The anatomy of a DQG certificate for ketene (H₂CCO), (12e, 11o)

The model geometry is planar C2v, with these bond lengths in Å: C1–C2 1.32; C2–O 1.16; C1–H1, C1–H2 1.09. Angles: C1–C2–O 180°, H1–C1–C2 120°. H is the Coulomb Hamiltonian of 12 electrons in the 11 natural orbitals of a ¹A₁ CASSCF/def2-SVP solution, with 5 inner orbitals (5 a₁) kept full. This finite model is defined by its integrals in double precision, and its lower bounds say nothing about the continuum.

Orbitals (C2v labels; main atomic weights):
1 (b₁): π(C1–C2, C2–O); C2 2p 48%, C1 2p 30%
2 (a₁): σ(C–H); H 1s 41%, C1 2s 28%, C1 2p 23%
3 (b₂): σ(C–H); C1 2p 55%, H 1s 38%
4 (a₁): σ(C2–O); O 2p 61%, C2 2p 21%
5 (b₁): nonbonding π; O 2p 62%, C1 2p 37%
6 (b₂): in-plane π(C2–O); O 2p 69%, C2 2p 27%
7 (b₁): π*(C1–C2, C2–O); C2 2p 50%, C1 2p 30%
8 (b₂): in-plane π*(C2–O); C2 2p 61%, O 2p 28%
9 (a₁): σ*(C2–O); C2 2s 32%, C2 2p 21%, O 2p 20%, non-valence 11%
10 (a₁): σ*(C–H); H 1s 53%, C1 2s 29%
11 (b₂): σ*(C–H); H 1s 52%, C1 2p 39%

The determinant Φ with occupations |22222200000⟩ lies at −151.6034 hartree. E is H's lowest singlet eigenvalue, in millihartree (mEh) from there, and −E will be called the correlation energy. Which spin and symmetry blocks of the D, Q and G conditions carry the lower bound, and which squares hold its slack?

Energy bounds are rounded outwards (lower ones down, upper ones up). The gaps and percentages that follow come from the printed numbers, except the channels' shares in Φ and Ψ, which are rounded to add up to 100%.

⟨H⟩ is linear in the one- and two-electron density matrices (the moments), so its minimum under conditions that every state obeys is a lower bound, here certified in interval arithmetic. The minimizing moments are called the optimum. With annihilators a, occupations n = a†a and their total N, ⟨B†B⟩ ≥ 0 for any linear combination B of monomials aa (D), a†a† (Q) or a†a (G). For aaa (T1) or a†aa (T2), the three-electron terms cancel in ⟨B†B + BB†⟩ ≥ 0. T2′ is ⟨B†B + CC†⟩ ≥ 0, where C is of type a†aa and B adds single annihilators to it. The moments are spin-invariant, and obey the sum rules ⟨X(N − 12)⟩ = ⟨XS_z⟩ = 0 for X = 1 or a†a. So the 12 electrons form 21 singlet and 45 triplet pairs, and the 10 holes 15 and 30. The singlet operators are P(p,q) = (a_p↑a_q↓ + a_q↑a_p↓)/√2, P(p,p) = a_p↑a_p↓ and C(p,q) = (a†_p↑a_q↑ + a†_p↓a_q↓)/√2, and the triplets are represented by R(p,q) = a_p↑a_q↑ and M(p,q) = a†_p↑a_q↓. Each condition thus splits into a singlet and a triplet channel, which are matrices with a row for each operator.

Full CI (15,512 ¹A₁ functions) gives a state Ψ with the leading weights |22222200000⟩ 0.921, |22222002000⟩ 0.013, |22220220000⟩ 0.0091, |22221111000⟩ 0.0089, |22212101100⟩ 0.0070, |21122200011⟩ 0.0057 and occupations 1.982, 1.982, 1.980, 1.979, 1.963, 1.949, 0.054, 0.053, 0.021, 0.020, 0.017. Ψ proves E ≤ −160.687 and is numerically exact, so a lower bound's gap to that is its own slack. DQG gives E ≥ −181.0 in 0.8 s, a gap of 20.313 mEh, or 13% of the correlation energy.

The multipliers found write H − L = Σ w B†B, with L the bound and w ≥ 0 in mEh, up to the sum rules and the spin average. So in Φ the squares add up to −L = 181 mEh. These are the largest, with the leading terms of each normalized B (all such details are uncertified).
block | terms of B that annihilate Φ | its other terms | w | ⟨B†B⟩ in Φ | product
G singlet A₁ | 0.36 C(4,9) − 0.31 C(9,9) + 0.31 C(10,10) + … | 0.27 C(3,3) + 0.26 C(2,2) − 0.26 C(4,4) − 0.19 C(6,6) + 0.09 C(8,6) + … | 2546 | 0.021 | 53.5
G singlet A₁ | 0.70 C(4,9) − 0.36 C(1,7) + 0.28 C(6,8) + … | −0.14 C(2,2) + 0.14 C(4,4) − 0.12 C(3,3) + 0.12 C(8,6) + 0.10 C(1,1) + … | 1389 | 0.032 | 44.4
G singlet A₁ | 0.66 C(2,10) − 0.66 C(3,11) − 0.17 C(4,10) + … | −0.09 C(11,3) + 0.09 C(10,2) − 0.07 C(3,3) + 0.07 C(4,4) − 0.07 C(2,2) + … | 953 | 0.020 | 19.1
G triplet A₁ | 0.73 M(2,10) − 0.58 M(3,11) − 0.18 M(4,10) + … | −0.07 M(10,2) + 0.07 M(11,3) + 0.04 M(7,5) − 0.03 M(7,1) + 0.03 M(10,4) + … | 511 | 0.014 | 7.15
That is 69% of the sum.

In Ψ they add up to the gap, and the bound would be exact if every B annihilated Ψ. These are the largest there.
block | terms of B that annihilate Φ | its other terms | w | ⟨B†B⟩ in Ψ | product
G singlet A₁ | 0.36 C(4,9) − 0.31 C(9,9) + 0.31 C(10,10) + … | 0.27 C(3,3) + 0.26 C(2,2) − 0.26 C(4,4) − 0.19 C(6,6) + 0.09 C(8,6) + … | 2546 | 0.0010 | 2.55
G singlet A₁ | 0.70 C(4,9) − 0.36 C(1,7) + 0.28 C(6,8) + … | −0.14 C(2,2) + 0.14 C(4,4) − 0.12 C(3,3) + 0.12 C(8,6) + 0.10 C(1,1) + … | 1389 | 0.0010 | 1.39
G singlet A₁ | 0.53 C(1,7) − 0.45 C(5,7) + 0.39 C(9,9) + … | 0.38 C(4,4) − 0.15 C(5,5) − 0.15 C(1,1) − 0.08 C(6,6) − 0.07 C(7,5) + … | 288 | 0.0035 | 1.01
G triplet A₁ | 0.47 M(9,9) − 0.46 M(4,9) + 0.33 M(4,4) + … | 0.04 M(8,6) + 0.04 M(9,4) − 0.03 M(7,1) + … | 760 | 0.00094 | 0.714
That is 28% of the sum.

Each channel's share of those two sums, over all its squares before rounding, and the bound without it:
channel | rows | in Φ | in Ψ | E ≥ without it | factor on the gap
D singlet | 66 | 5% | 4% | −185.9 | ×1.24
D triplet | 55 | < 1% | < 1% | −181.0 | ×1.00
Q singlet | 66 | 10% | 9% | −190.6 | ×1.47
Q triplet | 55 | < 1% | 8% | −187.5 | ×1.32
G singlet | 121 | 73% | 60% | −2711 | ×126
G triplet | 121 | 12% | 19% | −199.2 | ×1.90

Without the G singlet, the optimum violates G, for example on orbitals 1 [π(C1–C2, C2–O)], 5 [nonbonding π] and 7 [π*(C1–C2, C2–O)]. Take B₁ = a†₅↑a₁↑ and B₂ = a†₅↑a₇↑.
rounded mean of | Ψ | optimum
B₁†B₁ = n₁↑(1−n₅↑) = n₁↑ − n₁↑n₅↑ | 0.018 | 0.198
B₂†B₂ = (1−n₅↑)n₇↑ = n₇↑ − n₅↑n₇↑ | 0.018 | 0.087
B₁†B₂ = (1 − n₅↑)a†₁↑a₇↑ | 0.000 | −0.301
In the last column the cross term's size exceeds the Cauchy–Schwarz limit √(0.198×0.087) = 0.131. For B = B₁ + B₂, ⟨B†B⟩ = 0.198 + 0.087 − 2×0.301 = −0.317, against 0.036 in Ψ.

Without the G triplet, the optimum violates G, for example on orbitals 4 [σ(C2–O)] and 9 [σ*(C2–O)]. Take B₁ = a†₄↑a₄↓ and B₂ = a†₉↑a₉↓.
rounded mean of | Ψ | optimum
B₁†B₁ = (1−n₄↑)n₄↓ = n₄↓ − n₄↑n₄↓ | 0.007 | 0.003
B₂†B₂ = (1−n₉↑)n₉↓ = n₉↓ − n₉↑n₉↓ | 0.007 | −0.001
B₁†B₂ = a†₄↓a₄↑a†₉↑a₉↓ = a†₄↓a†₉↑a₉↓a₄↑ | −0.005 | −0.007
The last column's −0.001 for B₂ is already impossible, and the cross term makes it worse. For B = B₁ + B₂, ⟨B†B⟩ = 0.003 − 0.001 − 2×0.007 = −0.012, against 0.004 in Ψ.

Without the Q singlet, the optimum violates Q, for example on orbitals 1 [π(C1–C2, C2–O)], 5 [nonbonding π] and 7 [π*(C1–C2, C2–O)]. Take B₁ = a†₇↑a†₇↓, B₂ = a†₅↑a†₅↓ and B₃ = a†₁↑a†₁↓.
rounded mean of | Ψ | optimum
B₁†B₁ = (1−n₇↑)(1−n₇↓) = 1 − n₇↑ − n₇↓ + n₇↑n₇↓ | 0.962 | 0.959
B₂†B₂ = (1−n₅↑)(1−n₅↓) = 1 − n₅↑ − n₅↓ + n₅↑n₅↓ | 0.010 | 0.009
B₃†B₃ = (1−n₁↑)(1−n₁↓) = 1 − n₁↑ − n₁↓ + n₁↑n₁↓ | 0.004 | 0.004
B₁†B₂ = a₇↓a₇↑a†₅↑a†₅↓ = a†₅↑a†₅↓a₇↓a₇↑ | −0.096 | −0.121
B₁†B₃ = a₇↓a₇↑a†₁↑a†₁↓ = a†₁↑a†₁↓a₇↓a₇↑ | −0.062 | −0.094
B₂†B₃ = a₅↓a₅↑a†₁↑a†₁↓ = a†₁↑a†₁↓a₅↓a₅↑ | 0.006 | −0.008
For B = B₁ + 3B₂ + 3B₃, the last column gives ⟨B†B⟩ = 0.959 + 9×0.009 + 9×0.004 − 6×0.121 − 6×0.094 − 18×0.008 = −0.358, against 0.248 in Ψ.

Without the Q triplet, the optimum violates Q, for example on orbitals 6 [in-plane π(C2–O)] and 8 [in-plane π*(C2–O)]. For B = a†₆↑a†₈↑, B†B = (1−n₆↑)(1−n₈↑) = 1 − n₆↑ − n₈↑ + n₆↑n₈↑ has the mean 0.001 in Ψ, but −0.003 in that optimum.

Without the D singlet, the optimum violates D, for example on orbitals 6 [in-plane π(C2–O)], 8 [in-plane π*(C2–O)] and 9 [σ*(C2–O)]. Take B₁ = a₆↓a₆↑, B₂ = a₈↓a₈↑ and B₃ = a₉↓a₉↑.
rounded mean of | Ψ | optimum
B₁†B₁ = n₆↑n₆↓ | 0.964 | 0.964
B₂†B₂ = n₈↑n₈↓ | 0.015 | 0.017
B₃†B₃ = n₉↑n₉↓ | 0.004 | 0.006
B₁†B₂ = a†₆↑a†₆↓a₈↓a₈↑ | −0.115 | −0.132
B₁†B₃ = a†₆↑a†₆↓a₉↓a₉↑ | −0.014 | −0.046
B₂†B₃ = a†₈↑a†₈↓a₉↓a₉↑ | 0.002 | −0.002
For B = B₁ + 5B₂ + 4B₃, the last column gives ⟨B†B⟩ = 0.964 + 25×0.017 + 16×0.006 − 10×0.132 − 8×0.046 − 40×0.002 = −0.283, against 0.221 in Ψ.

Dropping a single symmetry block of G gives these lower bounds, and factors on the gap.
symmetry | rows | singlet | triplet
A₁ | 41 | −2708 (×125) | −198.3 (×1.85)
A₂ | 24 | −183.6 (×1.13) | −181.1 (×1.00)
B₁ | 24 | −187.5 (×1.32) | −181.1 (×1.00)
B₂ | 32 | −194.1 (×1.64) | −182.3 (×1.06)

Adding three-index channels to DQG, one at a time:
added | rows | E ≥ | gap closed | seconds
T1 doublet | 440 | −170.06 | 54% | 1.8
T1 quartet | 165 | −176.68 | 21% | 0.9
T2′ doublet | 1342 | −161.451 | 96% | 15
T2′ quartet | 605 | −169.96 | 54% | 2.3
all four | 2552 | −161.450 | 96% | 20